Replacing an exponential by a rational function for a Yukawa well on the half-line

(a) A particle on the half-line x > 0, with ψ(0) = 0, has H = −d²/dx² + V with V = 4/x − 12e^(−x)/x (ħ²/2m = 1). E₀ is its lowest energy. Enclose E₀ using only rational arithmetic for the lower bound.
(b) As in (a), with V = 4/x − 36e^(−x)/x.

Bounds are rounded outwards (lower ones down, upper ones up). Gaps and percentages come from the rounded numbers as printed.

(a) Writing ψ = xf(x) makes f a radial function in 3 dimensions, with ∇²f = f″ + 2f′/x and weight x².

For real W(x), integrating ‖f′ + Wf‖² by parts gives H = A†A + U, with A = d/dx + W and U = V + div W − W², where div W = W′ + 2W/x (it is enough to treat f that vanish near x = 0). As A†A ≥ 0, E₀ ≥ inf U, and a number lies under U if the difference can be written with no negative term. Cutting the series of e^x makes the well deeper, so V may be replaced by a rational function under it.

With V ≥ 4/x − 12/(x + x²) and W = 3(7x + 11)/(8(x + 1)),
  div W − W² = −3(147x³ + 350x² + 107x − 176)/(64x(x + 1)²)
  x(x + 1)²(U + 15/2) = 39x³/64 + 83x²/32 − 97x/64 + 1/4 = (x − 1/3)²(39x/64 + 2) + (x − 1/6)² + x/12 ≥ 0
so E₀ ≥ −15/2 = −7.5.

With V ≥ 4/x − 12/(x + x² + x³/2) and W = 2(11x + 12)/(3(x² + 2x + 2)),
  div W − W² = −2(209x³ + 396x² + 18x − 144)/(9x(x² + 2x + 2)²)
  (x² + 2x + 2)²(U + 13/2) = 13x⁴/2 + 30x³ + 194x²/9 − 28x + 6 = (x − 1/3)²(13x²/2 + 103x/3 + 643/18) + 8(x − 1/2)² + 5/162 ≥ 0
so E₀ ≥ −13/2 = −6.5.

Upper bound. With the true V, f = e^(−ax) has ⟨H⟩ = a² + 4a − 12a(2a/(2a + 1))², least near a = 3.77. For a = 11/3, E₀ ≤ 121/9 + 44/3 − 44(22/25)² = −33539/5625 < −5.962.

So −6.500 ≤ E₀ ≤ −5.962, a gap of 3.8% of the kinetic energy (14.2). Numerically (uncertified) E₀ ≈ −5.9861. On the same scale the lower bounds −7.500 and −6.500 miss it by 11% and 3.6%, and the upper by 0.17%.

(b) With V ≥ 4/x − 36/(x + x²) and W = (239x + 256)/(16(x + 1)),
  div W − W² = −(57121x³ + 114720x² + 49968x − 8192)/(256x(x + 1)²)
  (x + 1)²(U + 3571/16) = 15x²/256 + 9x/4 ≥ 0
so E₀ ≥ −3571/16 > −223.188.

With V ≥ 4/x − 36/(x + x² + x³/2) and W = 32(x + 1)/(x² + 2x + 2),
  div W − W² = −32(31x³ + 60x² + 24x − 4)/(x(x² + 2x + 2)²)
  (x² + 2x + 2)²(U + 1779/8) = 1779x⁴/8 + 1787x³/2 + 803x² − 181x + 19/2 = (x − 1/10)²(1779x²/8 + 900x + 950) + 1519x³/40 + 24621x²/800 ≥ 0
so E₀ ≥ −1779/8 = −222.375.

Upper bound. With the true V, f = e^(−ax) has ⟨H⟩ = a² + 4a − 36a(2a/(2a + 1))², least near a = 16.0. For a = 16, E₀ ≤ 256 + 64 − 576(32/33)² = −26816/121 < −221.619.

So −222.375 ≤ E₀ ≤ −221.619, a gap of 0.30% of the kinetic energy (254). Numerically (uncertified) E₀ ≈ −221.6229. On the same scale the lower bounds −223.188 and −222.375 miss it by 0.62% and 0.30%, and the upper by 0.0015%.